Extinction rate of a population with one-way infection, drift and gap filling

Each site of an infinite chain is empty (0) or holds a particle (1). Strings of adjacent sites change as follows:
1 → 0 at rate 1
10 → 11 at rate 1
01 → 10 at rate 0.75
101 → 111 at rate 0.5
Bound the gap α above the empty state: the supremum of the rates at which the mean particle number decays exponentially from every finite start.

Bounds are rounded outwards (lower ones down, upper ones up). The percentage width comes from the printed bounds.

Let [w] count the occurrences of a pattern w, with * for any site, and let a prime denote the expected rate of change. Empty sites can be eliminated, as in [10] = [1] − [11]. Then
[1]′ = −[11] + 0.5[1*1] − 0.5[111]
[11]′ = [1] − 3.75[11] + 2.75[1*1] − 2[111]
[1*1]′ = 1.75[11] − 3.5[1*1] − [111] + 1.75[1**1] − 0.25[1*11] + 0.25[11*1] − [1111]
[111]′ = [11] + 1.5[1*1] − 6.25[111] + 1.5[1*11] + 1.25[11*1] − 2[1111]

Lower bounds. These equations need not close. It is enough to find a combination F, at least a multiple of the particle number, with F′ ≤ −γF in every finite configuration; then α ≥ γ.
- F = [1] has F′ = −[11] + 0.5[1*1] − 0.5[111]. On the configurations 1, 11, 101, 111, 1001, 1011, 1101, 1111, −F′/F is 0, 0.50, −0.25, 0.67, 0, 0.17, 0.17, 0.75. In general −F′ + 0.5F = 1.5[11] + 0.5[001] ≥ 0, which does not show decay.
- F = 50[1] − 14[11] = 36[1] + 14[01] has F′ = −14[1] + 2.5[11] − 13.5[1*1] + 3[111]. On the configurations 1, 11, 101, 111, 1001, 1011, 1101, 1111, −F′/F is 0.28, 0.30, 0.42, 0.39, 0.28, 0.39, 0.39, 0.44. In general −F′ − 0.28F = 1.42[11] + 13.5[101] + 10.5[111] ≥ 0, so α ≥ 0.28.
- F = 30[1] − 10[11] − 3[1*1] + [111] = 18[1] + 9[01] + 3[001] + 2[011] has F′ = −10[1] + 3.25[11] − 0.5[1*1] + 1.75[111] − 5.25[1**1] + 2.25[1*11] + 0.5[11*1] + [1111]. On the configurations 1, 11, 101, 111, 1001, 1011, 1101, 1111, −F′/F is 0.33, 0.34, 0.36, 0.33, 0.42, 0.39, 0.42, 0.34. In general −F′ − 0.32F = 0.045[1] + 0.355[01] + 1.46[101] + 0.305[0110] + 5.25[1001] + 3[1011] + 4.75[1101] + 1.195[1111] ≥ 0, so α ≥ 0.32.

Upper bounds. Ending the process once its particles span more than 3 sites only speeds the decay. The shapes 1, 11, 101, 111 then have the generator G = [[−2,1,0,0], [2,−3.75,0.75,1], [2,0.75,−6,1.5], [0,2,1,−4.75]]. The vector f = (21, 24, 16, 16) has −Gf = (18, 20, 12, 12) ≤ 0.858f, so α ≤ 0.858. Widths 2, 4, 6, 9, 12 with f optimized give 1.22, 0.647, 0.473, 0.389, 0.3656 (the last in 4 s).

An F with F′ ≥ −γF likewise gives α ≤ γ. Linear programs over the patterns up to each length, verified in integers, give:
length | α ≥ | α ≤ | seconds
1 | fails (≈ −0.50) | 1.00 | 0.2
2 | 0.288 | 0.591 | 0.2
3 | 0.335 | 0.474 | 0.2
4 | 0.349 | 0.423 | 0.3
5 | 0.353 | 0.397 | 0.3
6 | 0.354 | 0.382 | 0.7
8 | 0.3557 | 0.367 | 11

So 0.3557 ≤ α ≤ 0.3656, a width of 2.7% of the upper bound. Of the lengths tried, 2 is the first to prove exponential extinction.